Choosing moments to bound the energy of a 12-site piece of the triangular lattice in the extended Hubbard model

The sites, with one orbital each, lie on a triangular grid:

             1
   2       3   4
 5   6   7       8
       9  10  11  12

The 17 nearest-neighbour bonds are 3–4, 5–6–7, 9–10–11–12, 1–3, 1–4, 2–5, 2–6, 3–7, 4–8, 6–9, 7–9, 7–10, 8–11 and 8–12. The Hamiltonian is H = −t Σ hᵢⱼ + U Σ nᵢ↑nᵢ↓ + V Σ (nᵢ − 1)(nⱼ − 1), where hᵢⱼ = Σσ (c†ᵢσ cⱼσ + h.c.) hops along a bond. Here t = −1, U = 6 and V = 1.5 on the bonds, so energies are in units of |t|.

E₀ is the lowest energy of this finite lattice model with 12 electrons. Which of 11 families of constraints raise a lower bound on it most cheaply?

Bounds are rounded outwards (lower ones down, upper ones up), and in the table of candidates, shares between 1.5% and 2% are rounded down. Unless stated otherwise, gaps and percentages come from the printed numbers.

The one-electron levels are −2.196, −1.676, −1.532, −1.258, −1, −0.675, −0.347, −0.145, 1.515, 1.879, 2.369 and 3.066, so 12 free electrons close a shell below a gap of 0.328, at a total of −16.67. With the interaction, the best determinant found, which breaks spin symmetry with |n↑ − n↓| up to 0.89, gives E₀ ≤ −5.510, and a Lanczos vector of spin 0 over 853,776 determinants gives E₀ ≤ −6.949. Their difference, 1.439, serves as the correlation energy.

A ground state makes the matrix ⟨A†B⟩ positive semidefinite for A, B in any list of operators, and has ⟨A†(Σnᵢ − 12)⟩ = 0, so the least ⟨H⟩ under these conditions is a lower bound. The first list has 1, cᵢσ, nᵢ, nᵢ↑nᵢ↓, cᵢ↑cᵢ↓, the spins Sᵢ and their adjoints. Averaging over spin rotations and the symmetry (2↔5) leaves 413 unknown moments, and the bound is −16.301. No state has the optimal moments found. They make site 11 empty, single and double with probabilities p₀ = 0.000, p₁ = 1.000 and p₂ = 0.000, for which Cauchy–Schwarz limits √(⟨h₈,₁₁⟩² + ⟨h₁₀,₁₁⟩² + ⟨h₁₁,₁₂⟩²) to √(8p₁)(√p₀ + √p₂) = 0.00, yet they have √(0.611² + 1.363² + 1.017²) = 1.81.

At site 3 the equations of motion are
  [c₃↑, H] = c₁↑ + c₄↑ + c₇↑ + 6n₃↓c₃↑ + φc₃↑,
  [n₃↓c₃↑, H] = 6n₃↓c₃↑ + φn₃↓c₃↑ + (n₃↓c₁↑ − S⁻₃c₁↓ + c†₁↓c₃↑c₃↓) + (n₃↓c₄↑ − S⁻₃c₄↓ + c†₄↓c₃↑c₃↓) + (n₃↓c₇↑ − S⁻₃c₇↓ + c†₇↓c₃↑c₃↓),
where φ = 1.5(n₁ − 1) + 1.5(n₄ − 1) + 1.5(n₇ − 1) is the potential of the other sites.
They suggest some of these 11 candidates, each taken together with adjoints, spin-rotated images and i ↔ j:
- Hubbard operators: nᵢ↓cᵢ↑ on the 12 sites
- bond hops: c†ᵢσ cⱼσ′ on the 17 bonds
- bond pairs: cᵢσ cⱼσ′ on the 17 bonds
- spin-dressed electrons: Sᶻᵢcⱼ↑ + S⁻ᵢcⱼ↓ on the 17 bonds
- charge-dressed electrons: nᵢcⱼ↑ on the 17 bonds
- pair-dressed holes: c†ⱼ↓cᵢ↑cᵢ↓ on the 17 bonds
- electron triples: cᵢ↑cᵢ↓cⱼ↑ on the 17 bonds
- exchange operators: Sᵢ·Sⱼ on the 17 bonds
- distant spin dressings: Sᶻᵢcₖ↑ + S⁻ᵢcₖ↓ on the 18 pairs i, k two bonds apart
- two-site density matrices: ρ ⪰ 0 on the 17 bonds
- three-site density matrices: ρ ⪰ 0 on the 24 connected triples

Each round tries every candidate left. The table gives the share of the remaining gap that it closes, and in brackets the moments that it adds. Of those that close at least 2% and a third of the round's largest share, the best per added moment is kept. A row ends when its family is kept, and too large means over 3500 moments. We stop after six rounds. Figures for sets whose bounds aren't printed use unrounded values.

candidate | round 1 | round 2 | round 3 | round 4 | round 5 | round 6
Hubbard operators | 59% (167) | 47% (120)
bond hops | 80% (864) | 73% (833) | 54% (833)
bond pairs | 47% (405) | 26% (374) | 3% (374) | 9% (294) | 10% (294)
spin-dressed electrons | 0% (754) | 20% (707) | 34% (962) | 36% (883)
charge-dressed electrons | 51% (743) | 31% (696) | 43% (951) | 9% (872) | too large | too large
pair-dressed holes | 32% (708) | 6% (677) | 6% (959) | 11% (883) | too large | too large
electron triples | 0% (566) | 6% (534) | 2% (534) | 8% (475) | 1.9% (458) | 0.5% (424)
exchange operators | 0% (399) | 5% (399) | 1% (399) | 4% (640) | 4% (565) | 5% (565)
distant spin dressings | 0% (796) | 6% (796) | 6% (1022) | 8% (926) | too large | too large
two-site density matrices | 29% (47)
three-site density matrices | 65% (1565) | 50% (1518) | 40% (1470) | 30% (1261) | 24% (1084) | too large

round | added | moments | largest block | seconds for the kept set | E₀ ≥ | gap/correlation energy
1 | two-site density matrices | 460 | 22 | 0.3 | −13.554 | 459%
2 | Hubbard operators | 580 | 22 | 0.3 | −10.445 | 243%
3 | bond hops | 1413 | 53 | 1.7 | −8.560 | 112%
4 | spin-dressed electrons | 2296 | 53 | 4.4 | −7.981 | 72%
5 | bond pairs | 2590 | 53 | 6.9 | −7.881 | 65%
6 | exchange operators | 3155 | 69 | 11 | −7.837 | 62%

The spin-dressed electrons work together with the two-site density matrices: they raise the bound by under 0.001 in round 1, but by 1.322 in round 2. Once the bond hops are in, the gain from charge-dressed electrons falls from 1.495 to 0.148. Leaving one family out of the final set multiplies its gap by 1.00 (two-site density matrices), 1.24 (Hubbard operators), 2.6 (bond hops), 1.62 (spin-dressed electrons), 1.11 (bond pairs) and 1.05 (exchange operators).

Here are some uncertified moments of the optima found, beside the symmetry-averaged trial state's. Some spin correlations are left out.

moment | round 1 | round 2 | round 6 | trial state
⟨n₁⟩ | 1.001 | 0.983 | 1.016 | 1.021
⟨n₂⟩ | 0.999 | 1.008 | 1.021 | 1.036
⟨n₃⟩ | 0.993 | 0.990 | 0.981 | 0.960
⟨n₄⟩ | 1.001 | 1.004 | 0.987 | 0.998
⟨n₆⟩ | 0.999 | 1.016 | 1.019 | 0.997
⟨n₁↑n₁↓⟩ | 0.059 | 0.059 | 0.087 | 0.084
⟨n₂↑n₂↓⟩ | 0.070 | 0.081 | 0.091 | 0.101
⟨n₃↑n₃↓⟩ | 0.055 | 0.130 | 0.094 | 0.080
⟨n₄↑n₄↓⟩ | 0.062 | 0.124 | 0.095 | 0.098
⟨n₆↑n₆↓⟩ | 0.070 | 0.131 | 0.128 | 0.102
⟨h₁₃⟩ | −0.942 | −0.887 | −0.806 | −0.653
⟨h₁₄⟩ | −1.009 | −0.844 | −0.826 | −0.895
⟨h₂₅⟩ | −1.153 | −1.002 | −1.016 | −1.316
⟨h₂₆⟩ | −0.836 | −0.756 | −0.610 | −0.399
⟨h₃₄⟩ | −0.668 | −0.706 | −0.479 | −0.368
⟨S₁·S₃⟩ | – | – | −0.278 | −0.188
⟨S₁·S₄⟩ | – | – | −0.298 | −0.341
⟨S₂·S₅⟩ | – | – | −0.395 | −0.595
⟨S₂·S₆⟩ | – | – | −0.118 | −0.008

The mean occupations per one-electron orbital, each rounded on its own, are:

level | round 1 | round 2 | round 6 | trial state
−2.196 | 1.973 | 1.917 | 1.832 | 1.758
−1.676 | 1.931 | 1.865 | 1.776 | 1.698
−1.532 | 1.979 | 1.862 | 1.766 | 1.651
−1.258 | 1.983 | 1.774 | 1.713 | 1.563
−1.000 | 1.575 | 1.510 | 1.529 | 1.694
−0.675 | 1.917 | 1.282 | 1.291 | 1.212
−0.347 | 0.404 | 0.809 | 0.703 | 0.774
−0.145 | 0.217 | 0.652 | 0.582 | 0.649
1.515 | 0.004 | 0.148 | 0.251 | 0.341
1.879 | 0.006 | 0.089 | 0.220 | 0.283
2.369 | 0.009 | 0.059 | 0.189 | 0.220
3.066 | 0.002 | 0.033 | 0.148 | 0.157

With the multipliers checked in interval arithmetic, the families kept give −7.837 ≤ E₀ ≤ −6.949. For other values of V, here is the bracket with the first list and Hubbard operators, and the share of it that one more family closes. Families that would need 1800 moments or more in the original model are left out.

V | 0 | 0.75 | 3 | 6
E₀ ≤ | −5.664 | −6.247 | −9.143 | −28.437
E₀ ≥ | −8.122 | −9.297 | −16.087 | −36.427
bond hops | 24% | 41% | 68% | 59%
bond pairs | 7% | 8% | 5% | 11%
spin-dressed electrons | 69% | 51% | 11% | 4%
charge-dressed electrons | 20% | 36% | 60% | 56%
pair-dressed holes | 11% | 11% | 6% | 8%
electron triples | 0% | 6% | 6% | 2%
exchange operators | 0% | 0% | 0% | 0%
distant spin dressings | 10% | 9% | 4% | 1%
two-site density matrices | 10% | 12% | 9% | 5%